Testing a local energy with a kink for a quadratic-plus-sextic potential on the line

(a) A particle on the line has H = −d²/dx² + V with V = x⁶/2 − x²/4 (ħ²/2m = 1). E₀ is its lowest energy. It is claimed that ξ = exp(|x|/4 − 7x²/16 − |x|³/8) has Hξ/ξ ≥ C = 13/16 for x ≠ 0, and hence that E₀ ≥ C. Check the argument and its conclusion.
(b) As in (a), with V = x⁶ − x²/4, ξ = exp(|x|/4 − 11x²/20 − 2|x|³/15) and C = 101/100.

Bounds are rounded outwards (lower ones down, upper ones up). Gaps and percentages come from the rounded numbers as printed.

(a) The ground state has no node, so work among even states. By symmetry all formulas are written for x > 0.

With W = −ξ′/ξ = 3x²/8 + 7x/8 − 1/4 and U = V + W′ − W²,
  W′ = 3x/4 + 7/8 and W² = 9x⁴/64 + 21x³/32 + 37x²/64 − 7x/16 + 1/16
  U = x⁶/2 − 9x⁴/64 − 21x³/32 − 53x²/64 + 19x/16 + 13/16
  U − 13/16 = x(x − 1)²(x³/2 + x² + 87x/64 + 67/64) + (1/64)x(x − 3)² ≥ 0
so the premise is right. But W jumps from 1/4 to −1/4 at the origin, which adds −(1/2)δ(x) to U. The argument proves only H + (1/2)δ(x) ≥ 13/16.

For real W(x), integrating ‖ψ′ + Wψ‖² by parts gives H = A†A + U, with A = d/dx + W and U = V + W′ − W² (W(0) = 0 leaves no boundary term). As A†A ≥ 0, E₀ ≥ inf U, and a number lies under U if the difference can be written with no negative term. With W = kx³ + bx² + ax, U = (1/2 − k²)x⁶ − 2bkx⁵ − (2ak + b²)x⁴ − 2abx³ + (−a² + 3k − 1/4)x² + 2bx + a, and inf U is largest near a = 0.913, b = −0.230 and k = 0.598. For W = 3x³/5 − 9x²/40 + 9x/10,
  W′ = 9x²/5 − 9x/20 + 9/10 and W² = 9x⁶/25 − 27x⁵/100 + 1809x⁴/1600 − 81x³/200 + 81x²/100
  U = 7x⁶/50 + 27x⁵/100 − 1809x⁴/1600 + 81x³/200 + 37x²/50 − 9x/20 + 9/10
  U − 33/40 = (x − 6/5)²[(x − 1/3)²(7x²/50 + 1049x/1500 + 15/32) + 4007x²/48000 + 983x/108000] + 1649x⁴/80000 + 203x³/112500 ≥ 0
so E₀ ≥ 33/40 = 0.825. That exceeds C, so the conclusion happens to be true.

Upper bound. The mean energy of any trial state is at least E₀. The state ψ = e^(−ax²/2) has ⟨xⁿ⁺²⟩/⟨xⁿ⟩ = (n + 1)/(2a), and kinetic energy a/2. So ⟨H⟩ = a/2 + 15/(16a³) − 1/(8a), which has a minimum near a = 1.50, and a = 3/2 gives E₀ ≤ 3/4 + 5/18 − 1/12 = 17/18 < 0.945.

A more flexible state does better. Take ψ = (1 + x²)φ with φ = e^(−5x²/4), so that ψ′/φ = −5x³/2 − x/2. Averaging over the normalized φ², ⟨xⁿ⁺²⟩/⟨xⁿ⟩ = (n + 1)/5, so ⟨x²⟩ = 1/5, ⟨x⁴⟩ = 3/25, ⟨x⁶⟩ = 3/25, ⟨x⁸⟩ = 21/125 and ⟨x¹⁰⟩ = 189/625. Then
  norm = ⟨x⁴ + 2x² + 1⟩ = 3/25 + 2/5 + 1 = 38/25
  kinetic = ⟨25x⁶/4 + 5x⁴/2 + x²/4⟩ = 3/4 + 3/10 + 1/20 = 11/10
  potential = ⟨x¹⁰/2 + x⁸ + x⁶/4 − x⁴/2 − x²/4⟩ = 189/1250 + 21/125 + 3/100 − 3/50 − 1/20 = 299/1250
and E₀ ≤ (11/10 + 299/1250)/(38/25) = 837/950 < 0.882.

So 0.825 ≤ E₀ ≤ 0.882, a gap of 6.1% of the zero-point energy (0.937). Numerically (uncertified) E₀ ≈ 0.8691. On the same scale the lower bound misses it by 4.7%, and the upper bounds 0.945 and 0.882 by 8.1% and 1.4%. C = 0.8125 lies below the numerical E₀ by 6.0% of that scale.

(b) With W = −ξ′/ξ = 2x²/5 + 11x/10 − 1/4 and U = V + W′ − W²,
  W′ = 4x/5 + 11/10 and W² = 4x⁴/25 + 22x³/25 + 101x²/100 − 11x/20 + 1/16
  U = x⁶ − 4x⁴/25 − 22x³/25 − 63x²/50 + 27x/20 + 83/80
  U − 101/100 = (x − 9/10)²(x⁴ + 9x³/5 + 227x²/100 + 437x/250 + 207/6250) + (729/50000)(x − 29/135)² ≥ 0
so the premise is right. But W jumps from 1/4 to −1/4 at the origin, which adds −(1/2)δ(x) to U. The argument proves only H + (1/2)δ(x) ≥ 101/100.

With W = kx³ + bx² + ax, U = (1 − k²)x⁶ − 2bkx⁵ − (2ak + b²)x⁴ − 2abx³ + (−a² + 3k − 1/4)x² + 2bx + a, and inf U is largest near a = 1.12, b = −0.298 and k = 0.835. For W = 4x³/5 − 4x²/15 + 11x/10,
  W′ = 12x²/5 − 8x/15 + 11/10 and W² = 16x⁶/25 − 32x⁵/75 + 412x⁴/225 − 44x³/75 + 121x²/100
  U = 9x⁶/25 + 32x⁵/75 − 412x⁴/225 + 44x³/75 + 47x²/50 − 8x/15 + 11/10
  U − 51/50 = (x − 1)²[(x − 1/3)²(9x²/25 + 104x/75 + 214/315) + (484/1575)(x − 4/33)²] + 4x³/225 + x²/90 ≥ 0
so E₀ ≥ 51/50 = 1.02. That exceeds C, so the conclusion happens to be true.

Upper bound. The state ψ = e^(−ax²/2) has ⟨xⁿ⁺²⟩/⟨xⁿ⟩ = (n + 1)/(2a), and kinetic energy a/2. So ⟨H⟩ = a/2 + 15/(8a³) − 1/(8a), which has a minimum near a = 1.80, and a = 2 gives E₀ ≤ 1 + 15/64 − 1/16 = 75/64 < 1.172.

A more flexible state does better. Take ψ = (1 + 4x²/3)φ with φ = e^(−3x²/2), so that ψ′/φ = −4x³ − x/3. Averaging over the normalized φ², ⟨xⁿ⁺²⟩/⟨xⁿ⟩ = (n + 1)/6, so ⟨x²⟩ = 1/6, ⟨x⁴⟩ = 1/12, ⟨x⁶⟩ = 5/72, ⟨x⁸⟩ = 35/432 and ⟨x¹⁰⟩ = 35/288. Then
  norm = ⟨16x⁴/9 + 8x²/3 + 1⟩ = 4/27 + 4/9 + 1 = 43/27
  kinetic = ⟨16x⁶ + 8x⁴/3 + x²/9⟩ = 10/9 + 2/9 + 1/54 = 73/54
  potential = ⟨16x¹⁰/9 + 8x⁸/3 + 5x⁶/9 − 2x⁴/3 − x²/4⟩ = 35/162 + 35/162 + 25/648 − 1/18 − 1/24 = 121/324
and E₀ ≤ (73/54 + 121/324)/(43/27) = 13/12 < 1.084.

So 1.020 ≤ E₀ ≤ 1.084, a gap of 5.8% of the zero-point energy (1.11). Numerically (uncertified) E₀ ≈ 1.0666. On the same scale the lower bound misses it by 4.2%, and the upper bounds 1.172 and 1.084 by 9.5% and 1.6%. C = 1.01 lies below the numerical E₀ by 5.1% of that scale.